Building the Kantorovich potential of four electrons on 9 sites of a triangular lattice

A finite lattice model has four electrons, at most one per site. Along two unit vectors at 60°, the sites are A (2,0), B (1,1), C (2,1), D (0,2), E (1,2), F (2,2), G (2,3), H (1,4), J (2,4):

    A
   B C
  D E F
       G
      H J

The screened pair energy 120 exp(−r/5)/r is rounded to w = 98, 49, 40, 27, 22, 17, 16, 13 at squared distances r² = 1, 3, 4, 7, 9, 12, 13, 16. The mean occupations are ρ = A 0.3, B 0.2, C 0.4, D 0.15, E 0.3, F 0.55, G 0.7, H 0.5, J 0.9. A plan is a mixture of configurations (lists of occupied sites) with these means, and V is the least mean repulsion of any plan. No quantum state with these occupations has less.

The pair energies are
   B  C  D  E  F  G  H  J
A 98 98 40 49 40 22 16 13
B    98 98 98 49 27 22 16
C       49 98 98 40 27 22
D          98 40 27 27 17
E             98 49 40 27
F                98 49 40
G                   98 98
H                      98

Given any potential u on the sites, call a configuration's repulsion minus its sum of u its net energy. If c is the lowest of the 126 net energies, averaging gives V ≥ c + Σ u_i ρ_i. Start from u = 0. The lowest configuration is ADFJ, so V ≥ c = 40 + 40 + 13 + 40 + 17 + 40 = 190.

If every lowest configuration has at most k electrons in a set S, but ρ(S) > k, raising u on S by δ gains δ(ρ(S) − k), until a fuller configuration ties. Each step scans many sets for an S with a large gain. It lists the configurations that are lowest, then one that ties with them soonest and its present net energy.
1. S = CEFGHJ has ρ = 3.35 but gets 2 from ADFJ. CDHJ has 3 there, at 240, so δ = 50. Now u = (0, 0, 50, 0, 50, 50, 50, 50, 50), c = 90, V ≥ 257.5.
2. S = FG has ρ = 1.25 but gets at most 1 from ADFJ, CDHJ. AFGJ has 2 there, at 311 − 50 − 50 − 50 = 161, so δ = 71. Now u = (0, 0, 50, 0, 50, 121, 121, 50, 50), c = 19, V ≥ 275.25.
3. S = BCEHJ has ρ = 2.3 but gets 1 from ADFJ, AFGJ. CDGJ has 2 there, at 253 − 50 − 121 − 50 = 32, so δ = 13. Now u = (0, 13, 63, 0, 63, 121, 121, 63, 63), c = 6, V ≥ 292.15.
4. S = GHJ has ρ = 2.1 but gets at most 2 from ADFJ, AFGJ, CDGJ. CGHJ has 3 there, at 383 − 63 − 121 − 63 − 63 = 73, so δ = 67. Now u = (0, 13, 63, 0, 63, 121, 188, 130, 130), c = −128, V ≥ 298.85.
5. S = CEF has ρ = 1.25 but gets 1 from AFGJ, CDGJ, CGHJ. CEGJ has 2 there, at 334 − 63 − 63 − 188 − 130 = −110, so δ = 18. Now u = (0, 13, 81, 0, 81, 139, 188, 130, 130), c = −146, V ≥ 303.35.
6. S = DEFGH has ρ = 2.2 but gets 2 from AFGJ, CDGJ, CEGJ, CFHJ, CGHJ. DFGJ has 3 there, at 320 − 139 − 188 − 130 = −137, so δ = 9. Now u = (0, 13, 81, 9, 90, 148, 197, 139, 130), c = −164, V ≥ 305.15.
7. S = ABDEH has ρ = 1.45 but gets 1 from AFGJ, CDGJ, CEGJ, CFHJ, CGHJ, DFGJ. AFGH has 2 there, at 323 − 148 − 197 − 139 = −161, so δ = 3. Now u = (3, 16, 81, 12, 93, 148, 197, 142, 130), c = −167, V ≥ 306.5.
8. S = B has ρ = 0.2 but gets none from AFGH, AFGJ, AFHJ, CDGJ, CEGJ, CFHJ, CGHJ, DFGJ. BFGJ has 1 there, at 328 − 16 − 148 − 197 − 130 = −163, so δ = 4. Now u = (3, 20, 81, 12, 93, 148, 197, 142, 130), c = −167, V ≥ 307.3.
9. S = BDEH has ρ = 1.15 but gets at most 1 from AFGH, AFGJ, AFHJ, BFGJ, CDGJ, CEGJ, CFHJ, CGHJ, DFGJ. BFHJ has 2 there, at 274 − 20 − 148 − 142 − 130 = −166, so δ = 1. Now u = (3, 21, 81, 13, 94, 148, 197, 143, 130), c = −168, V ≥ 307.45.
10. S = ABDEGHJ has ρ = 3.05 but gets at most 3 from AFGH, AFHJ, BFGJ, BFHJ, CDGJ, CEGJ, CFHJ, CGHJ, DFGJ. AEGJ has 4 there, at 258 − 3 − 94 − 197 − 130 = −166, so δ = 2. Now u = (5, 23, 81, 15, 96, 148, 199, 145, 132), c = −174, V ≥ 307.55.

The lowest configurations can now be mixed into ρ, and such a plan attains the bound:
probability | configuration | repulsion | sum of u
0.25 | CEGJ | 98 + 40 + 22 + 49 + 27 + 98 = 334 | 508
0.15 | AFHJ | 40 + 16 + 13 + 49 + 40 + 98 = 256 | 430
0.15 | BFHJ | 49 + 22 + 16 + 49 + 40 + 98 = 274 | 448
0.1 | AFGH | 40 + 22 + 16 + 98 + 49 + 98 = 323 | 497
0.1 | CGHJ | 40 + 27 + 22 + 98 + 98 + 98 = 383 | 557
0.1 | DFGJ | 40 + 27 + 17 + 98 + 40 + 98 = 320 | 494
0.05 | AEGJ | 49 + 22 + 13 + 49 + 27 + 98 = 258 | 432
0.05 | BFGJ | 49 + 27 + 16 + 98 + 40 + 98 = 328 | 502
0.05 | CDGJ | 49 + 40 + 22 + 27 + 17 + 98 = 253 | 427
Hence V = 0.25·334 + 0.15·256 + 0.15·274 + 0.1·323 + 0.1·383 + 0.1·320 + 0.05·258 + 0.05·328 + 0.05·253 = 307.55, which is 90.88 below the mean field, Σ_{i<j} w_ij ρ_i ρ_j = 398.43. Relative to that 90.88, the gap was 129% initially, 36% after step 2, 4.6% after step 5, 0.28% after step 8 and 0.11% after step 9.